Quantum Max Cut on a triangle-free graph with 6 vertices and 7 edges

On 6 qubits, hᵢⱼ = (1 − SWAPᵢⱼ)/2 projects on a singlet. Bound the top eigenvalue λ of Σ hᵢⱼ over the 7 edges 1–2, 1–5, 2–3, 2–6, 3–4, 4–5, 5–6.

Bounds are rounded outwards (lower ones down, upper ones up). Percentages come from the printed bounds, and the share of λ that the matching achieves is rounded down.

Any state's score bounds λ from below. A maximum cut, {1,3,4,6} | {2,5}, misses 3–4, and scores 6/2 as a product state. Singlets on the matching 1–5, 2–6, 3–4 leave 1/4 on the other edges, and score 3 + 4/4 = 4.

From above, a star of d edges has Σh ≤ (d+1)/2, so the positive parts of 2⟨h⟩ − 1 form a fractional matching. Its dual, yᵢ + yⱼ ≥ 1 with y = 1 on {2,4,5} (0 elsewhere), gives λ ≤ (7 + 3)/2 = 5.

Squares of Hermitian operators are nonnegative, and expand by h² = h and {hᵢⱼ, hᵢₖ} = (hᵢⱼ + hᵢₖ − hⱼₖ)/2. Images are under the 4 symmetries generated by (2 5)(3 4) and (1 6).
  (9 − 5(h₁₂ + h₂₆) − 3h₂₃)² = 81 − 45(h₁₂ + h₂₆) − 30h₂₃ − 7.5(h₁₃ + h₃₆) − 12.5h₁₆, weight 14, 2 images
  (9 − 4h₂₃ − 7h₃₄)² = 81 − 42h₂₃ − 63h₃₄ − 14h₂₄, weight 5, 2 images
The weighted sum is ≥ 0, with constant 2×14×81 + 2×5×81 = 3078. Dropping non-edges, each coefficient of −h should reach 630:
  1–2, 1–5, 2–6, 5–6: 14×45 = 630
  2–3, 4–5: 14×30 + 5×42 = 630
  3–4: 2×5×63 = 630
So λ ≤ 3078/630 < 4.8858.

Diagonalization certifies 4.58113 ≤ λ ≤ 4.58114. Measured from the lower end, the stars are 9.1% off and these squares 6.7%. At level k of a hierarchy, a semidefinite program finds the best sum of squares of degree-k polynomials in Paulis or swaps:
  Pauli level 1 (7 moments): λ ≤ 6.1138, 33% off
  swap level 1 (24 moments): λ ≤ 4.58114, <0.001% off
  Pauli level 2 (24 moments): λ ≤ 4.58114, <0.001% off
  swap level 2 (31 moments, 0.1 s): λ ≤ 4.58114, <0.001% off

Total spin 3 scores 0. For each lower total spin S, the top eigenvalue, and its bound from swap level 1 with ⟨hS²⟩ = S(S+1)⟨h⟩ imposed:
  S = 2, irrep [5,1], dimension 6 − 1 = 5: x/2 ≈ 2.366, where x² − 6x + 6 = 0; bound 2.367
  S = 1, irrep [4,2], dimension 15 − 6 = 9: x/2 ≈ 4.039, where x⁴ − 20x³ + 140x² − 400x + 380 = 0; bound 4.054
  S = 0, irrep [3,3], dimension 20 − 15 = 5: x/2 ≈ 4.581, where x² − 12x + 26 = 0; bound 4.582
Only S = 0 has a bound reaching λ.

By the printed squares alone, the matching achieves 4/4.8858 ≥ 81.8% of λ.